Density-matrix bounds for HNF⁺ as the N–F bond stretches, (8e, 7o)

The model geometry is Cs, with these bond lengths in Å: N–F 1.22; N–H 1.07. Angle: H–N–F 106°. From there N–F is set to r = 1, 1.22, 1.5, 1.8, 2.1, 2.4 and 3 Å, the pieces moving rigidly. At each point H is the Coulomb Hamiltonian of 8 electrons in the 7 natural orbitals of a ¹A′ CASSCF/cc-pVDZ solution, with 4 inner orbitals (4 a′) kept full. This finite model is defined by its integrals in double precision, and its lower bounds say nothing about the continuum.

Orbitals at 1.22 Å (Cs labels; main atomic weights):
1 (a′): on N; N 2s 74%, N 2p 15%
2 (a′): σ(N–H); N 2p 67%, H 1s 27%
3 (a′): σ(N–F); F 2p 59%, N 2p 36%
4 (a″): π(N–F); F 2p 78%, N 2p 21%
5 (a″): π*(N–F); N 2p 75%, F 2p 20%
6 (a′): σ*(N–F); N 2p 48%, F 2p 27%
7 (a′): σ*(N–H); H 1s 60%, N 2p 22%

E(r) is H's lowest singlet eigenvalue, in millihartree (mEh) from −153.932 hartree. The correlation energy will mean its depth below the restricted Hartree–Fock solution of H that is reached from Φ, the closed-shell determinant of these orbitals with most weight in that state. How do the lower bounds hold up along this path, and do MP2 or coupled cluster fall below them?

Energy bounds are rounded outwards (lower ones down, upper ones up), and MP2, CCSD and CCSD(T) energies towards E. The bounds' gaps, and the percentages that follow, come from the printed numbers.

⟨H⟩ is linear in the one- and two-electron density matrices (the moments), so its minimum under conditions that every state obeys is a lower bound, here certified in interval arithmetic. The minimizing moments are called the optimum. With annihilators a, occupations n = a†a and their total N, ⟨B†B⟩ ≥ 0 for any linear combination B of monomials aa (D), a†a† (Q) or a†a (G). For aaa (T1) or a†aa (T2), the three-electron terms cancel in ⟨B†B + BB†⟩ ≥ 0. The moments are spin-invariant, and obey the sum rules ⟨X(N − 8)⟩ = ⟨XS_z⟩ = 0 for X = 1 or a†a.

Full CI gives the trial state Ψ (¹A′), which is numerically exact, so the gaps below are the lower bounds' own slack.
r | natural occupations | weight of Φ | correlation energy | E ≤
1 Å | 1.99 1.99 1.97 1.97 0.04 0.03 0.02 | 0.96 | 98.3 | −8.368
1.22 Å | 1.99 1.98 1.96 1.94 0.07 0.04 0.02 | 0.94 | 126 | −130.741
1.5 Å | 1.98 1.97 1.91 1.89 0.12 0.10 0.02 | 0.88 | 161 | −93.18
1.8 Å | 1.98 1.97 1.81 1.79 0.23 0.20 0.03 | 0.77 | 187 | −34.63
2.1 Å | 1.97 1.96 1.76 1.54 0.48 0.26 0.03 | 0.57 | 227 | −0.91
2.4 Å | 2.00 1.98 1.94 1.07 0.93 0.06 0.02 | 0.51 | 349 | 8.435
3 Å | 2.00 1.98 1.94 1.01 0.99 0.06 0.02 | 0.49 | 374 | 14.476

Lower bounds, with each gap as a share of the correlation energy:
r | DQ | DQG | DQG+T1 | DQG+T1+T2
1 Å | −290 (287%) | −16.98 (8.8%) | −11.63 (3.3%) | −8.552 (0.19%)
1.22 Å | −549 (332%) | −143.46 (10%) | −136.65 (4.7%) | −131.424 (0.54%)
1.5 Å | −728 (394%) | −114.0 (13%) | −105.98 (8.0%) | −96.17 (1.9%)
1.8 Å | −853 (438%) | −65.6 (17%) | −57.6 (12%) | −43.34 (4.7%)
2.1 Å | −916 (403%) | −36.5 (16%) | −29.2 (12%) | −15.64 (6.5%)
2.4 Å | −907 (262%) | −8.34 (4.8%) | 0.57 (2.3%) | 7.769 (0.19%)
3 Å | −986 (268%) | −1.99 (4.4%) | 8.23 (1.7%) | 13.741 (0.20%)
mean seconds | 0.08 | 0.2 | 0.3 | 2.0

Next is the DQG optimum, uncertified. An eigenvalue is the least value of a condition's mean square over B with coefficients of norm 1 (– if above −10⁻⁵). At 2.1 Å, 2.4 Å and 3 Å another singlet is so close that the optimum may resemble a mixture of states.
r | DQG gap | largest difference from Ψ's occupations | T1 eigenvalue | T2 eigenvalue | gap closed by T1
1 Å | 8.612 | 0.0098 | −0.0038 | −0.0056 | 62%
1.22 Å | 12.719 | 0.018 | −0.0062 | −0.0089 | 54%
1.5 Å | 20.82 | 0.041 | −0.011 | −0.017 | 39%
1.8 Å | 30.97 | 0.086 | −0.020 | −0.033 | 26%
2.1 Å | 35.59 | 0.10 | −0.027 | −0.048 | 21%
2.4 Å | 16.775 | 0.17 | −0.025 | −0.032 | 53%
3 Å | 16.466 | 0.28 | −0.032 | −0.031 | 62%

At 1.22 Å, Ψ has the leading weights |2222000⟩ 0.937, |2211110⟩ 0.018, |2220200⟩ 0.017 (digits are occupations of that point's natural orbitals, in order). The DQG optimum violates T1, for example on orbitals 3 [σ(N–F)], 4 [π(N–F)] and 6 [σ*(N–F)]. Take B₁ = a₆↓a₄↑a₃↑ and B₂ = a₆↑a₄↓a₃↑ (braces are anticommutators).
rounded mean of | Ψ | DQG
{B₁†, B₁} = n₃↑n₄↑n₆↓ + (1−n₃↑)(1−n₄↑)(1−n₆↓) = 1 − n₃↑ − n₄↑ − n₆↓ + n₃↑n₄↑ + n₃↑n₆↓ + n₄↑n₆↓ | 0.0088 | 0.0051
{B₂†, B₂} = n₃↑n₄↓n₆↑ + (1−n₃↑)(1−n₄↓)(1−n₆↑) | 0.0018 | −0.0002
{B₁†, B₂} = [n₃↑ + (1−n₃↑)]a†₄↑a†₆↓a₆↑a₄↓ = a†₄↑a†₆↓a₆↑a₄↓ | 0.0017 | 0.0033
The last column's −0.0002 for B₂ is already impossible, and the cross term makes it worse. For B = B₁ − 2B₂, ⟨B†B + BB†⟩ = 0.0051 − 4×0.0002 − 4×0.0033 = −0.0089, against 0.0092 in Ψ. Alone, this 2×2 block gives E ≥ −143.39, closing 0.6% of the gap.

That optimum also violates T2, for example on orbitals 3 [σ(N–F)], 5 [π*(N–F)] and 6 [σ*(N–F)]. For B = a†₅↓a₆↑a₃↑, {B†, B} = n₃↑(1−n₅↓)n₆↑ + (1−n₃↑)n₅↓(1−n₆↑) = n₅↓ − n₃↑n₅↓ + n₃↑n₆↑ − n₅↓n₆↑ has the mean 0.002 in Ψ, but −0.002 in that optimum. Alone, this inequality gives E ≥ −143.40, closing 0.5% of the gap.

At 2.1 Å, where the DQG gap is largest in mEh, Ψ has the leading weights |2222000⟩ 0.566, |2220200⟩ 0.107, |2211110⟩ 0.098. The DQG optimum violates T1, for example on orbitals 1 [σ(N–H)], 2 [on N] and 7 [σ*(N–H)]. Take B₁ = a₇↑a₂↓a₂↑ and B₂ = a₇↑a₁↓a₁↑.
rounded mean of | Ψ | DQG
{B₁†, B₁} = n₂↑n₂↓n₇↑ + (1−n₂↑)(1−n₂↓)(1−n₇↑) = 1 − n₂↑ − n₂↓ − n₇↑ + n₂↑n₂↓ + n₂↑n₇↑ + n₂↓n₇↑ | 0.0224 | 0.0257
{B₂†, B₂} = n₁↑n₁↓n₇↑ + (1−n₁↑)(1−n₁↓)(1−n₇↑) | 0.0034 | 0.0023
{B₁†, B₂} = [n₇↑ + (1−n₇↑)]a†₂↑a†₂↓a₁↓a₁↑ = a†₂↑a†₂↓a₁↓a₁↑ | 0.0081 | 0.0125
In the last column the cross term's size exceeds the Cauchy–Schwarz limit √(0.0257×0.0023) = 0.0077. For B = B₁ − 2B₂, ⟨B†B + BB†⟩ = 0.0257 + 4×0.0023 − 4×0.0125 = −0.0151, against 0.0036 in Ψ. Alone, this 2×2 block gives E ≥ −35.9, closing 1.7% of the gap.

That optimum also violates T2, for example on orbitals 3 [σ(N–F)], 4 [π(N–F)], 5 [π*(N–F)] and 6 [σ*(N–F)]. Take B₁ = a†₅↓a₄↑a₃↑, B₂ = a†₄↓a₄↑a₃↑ and B₃ = a†₆↓a₆↑a₃↑.
rounded mean of | Ψ | DQG
{B₁†, B₁} = n₃↑n₄↑(1−n₅↓) + (1−n₃↑)(1−n₄↑)n₅↓ = n₅↓ + n₃↑n₄↑ − n₃↑n₅↓ − n₄↑n₅↓ | 0.620 | 0.562
{B₂†, B₂} = n₃↑n₄↑(1−n₄↓) + (1−n₃↑)(1−n₄↑)n₄↓ | 0.090 | 0.061
{B₃†, B₃} = n₃↑n₆↑(1−n₆↓) + (1−n₃↑)(1−n₆↑)n₆↓ | 0.003 | 0.014
{B₁†, B₂} = −[n₃↑n₄↑ − (1−n₃↑)(1−n₄↑)]a†₄↓a₅↓ = (1 − n₃↑ − n₄↑)a†₄↓a₅↓ | 0.153 | 0.164
{B₁†, B₃} = [n₃↑ + (1−n₃↑)]a†₄↑a†₆↓a₆↑a₅↓ = a†₄↑a†₆↓a₆↑a₅↓ | −0.003 | −0.019
{B₂†, B₃} = [n₃↑ + (1−n₃↑)]a†₄↑a†₆↓a₆↑a₄↓ = a†₄↑a†₆↓a₆↑a₄↓ | 0.008 | 0.020
For B = B₁ − 3B₂ + 3B₃, the last column gives ⟨B†B + BB†⟩ = 0.562 + 9×0.061 + 9×0.014 − 6×0.164 − 6×0.019 − 18×0.020 = −0.221, against 0.377 in Ψ. Alone, this 3×3 block gains next to nothing.

At 3 Å, Ψ has the leading weights |2222000⟩ 0.486, |2220200⟩ 0.472, |2202020⟩ 0.014. The DQG optimum violates T1, for example on orbitals 4 [π(N–F)], 5 [π*(N–F)] and 6 [N 2p]. Take B₁ = a₆↑a₅↓a₅↑, B₂ = a₆↑a₄↓a₄↑ and B₃ = a₆↑a₅↑a₄↓.
rounded mean of | Ψ | DQG
{B₁†, B₁} = n₅↑n₅↓n₆↑ + (1−n₅↑)(1−n₅↓)(1−n₆↑) = 1 − n₅↑ − n₅↓ − n₆↑ + n₅↑n₅↓ + n₅↑n₆↑ + n₅↓n₆↑ | 0.5052 | 0.4022
{B₂†, B₂} = n₄↑n₄↓n₆↑ + (1−n₄↑)(1−n₄↓)(1−n₆↑) | 0.4920 | 0.3631
{B₃†, B₃} = n₄↓n₅↑n₆↑ + (1−n₄↓)(1−n₅↑)(1−n₆↑) | 0.0005 | 0.0025
{B₁†, B₂} = [n₆↑ + (1−n₆↑)]a†₅↑a†₅↓a₄↓a₄↑ = a†₅↑a†₅↓a₄↓a₄↑ | −0.4985 | −0.3768
{B₁†, B₃} = −[n₅↑n₆↑ − (1−n₅↑)(1−n₆↑)]a†₅↓a₄↓ = (1 − n₅↑ − n₆↑)a†₅↓a₄↓ | 0.0007 | 0.0265
{B₂†, B₃} = −[n₄↓n₆↑ − (1−n₄↓)(1−n₆↑)]a†₄↑a₅↑ = (1 − n₄↓ − n₆↑)a†₄↑a₅↑ | −0.0006 | 0.0029
For B = B₁ + B₂ − B₃, the last column gives ⟨B†B + BB†⟩ = 0.4022 + 0.3631 + 0.0025 − 2×0.3768 − 2×0.0265 − 2×0.0029 = −0.0446, against 0.0005 in Ψ. Alone, this 3×3 block, the better of two tried, gives E ≥ −1.26, closing 4.4% of the gap.

MP2, CCSD (iterated from the CISD amplitudes) and CCSD(T) are floating-point values for the same H, on the restricted Hartree–Fock solution that Φ relaxes to. A value below a lower bound is marked with the first rung that shows it. A ? means that the printed bounds do not decide. Unmarked values lie above E.
r | HOMO–LUMO gap (hartree) | MP2 | CCSD | CCSD(T)
1 Å | 0.79 | 10.7 | −7.24 | −8.14
1.22 Å | 0.74 | −107.6 | −126.5 | −130.14
1.5 Å | 0.65 | −44.1 | −80.7 | −91.1
1.8 Å | 0.56 | 49.0 | −16.1 | −21.4
2.1 Å | 0.43 | 97.0 | 16.5 | 16.1
2.4 Å | 0.23 | 86.8 | 8.442 | 7.13 < DQG+T1+T2
3 Å | 0.18 | 40.2 | 14.361 ? | 11.6 < DQG+T1+T2
CCSD(T) is below this H's exact energy at 2.4 Å and 3 Å, at 3 Å by at least 13.741 − 11.6 = 2.141 mEh (0.57% of the correlation energy).

One point's lower bound and another's upper bound enclose E(3 Å) − E(1.22 Å), which the trial energies put at 145.217.
conditions | at least | at most | width over that
DQG | −1.99 − (−130.741) = 128.751 | 14.476 − (−143.46) = 157.936 | 20%
DQG+T1 | 8.23 − (−130.741) = 138.971 | 14.476 − (−136.65) = 151.126 | 8.4%
DQG+T1+T2 | 13.741 − (−130.741) = 144.482 | 14.476 − (−131.424) = 145.9 | 0.98%
DQG proves that 1.22 Å is the lowest of these points in this orbital space, whereas DQ cannot rule out 1 Å, 1.5 Å, 1.8 Å, 2.1 Å, 2.4 Å or 3 Å.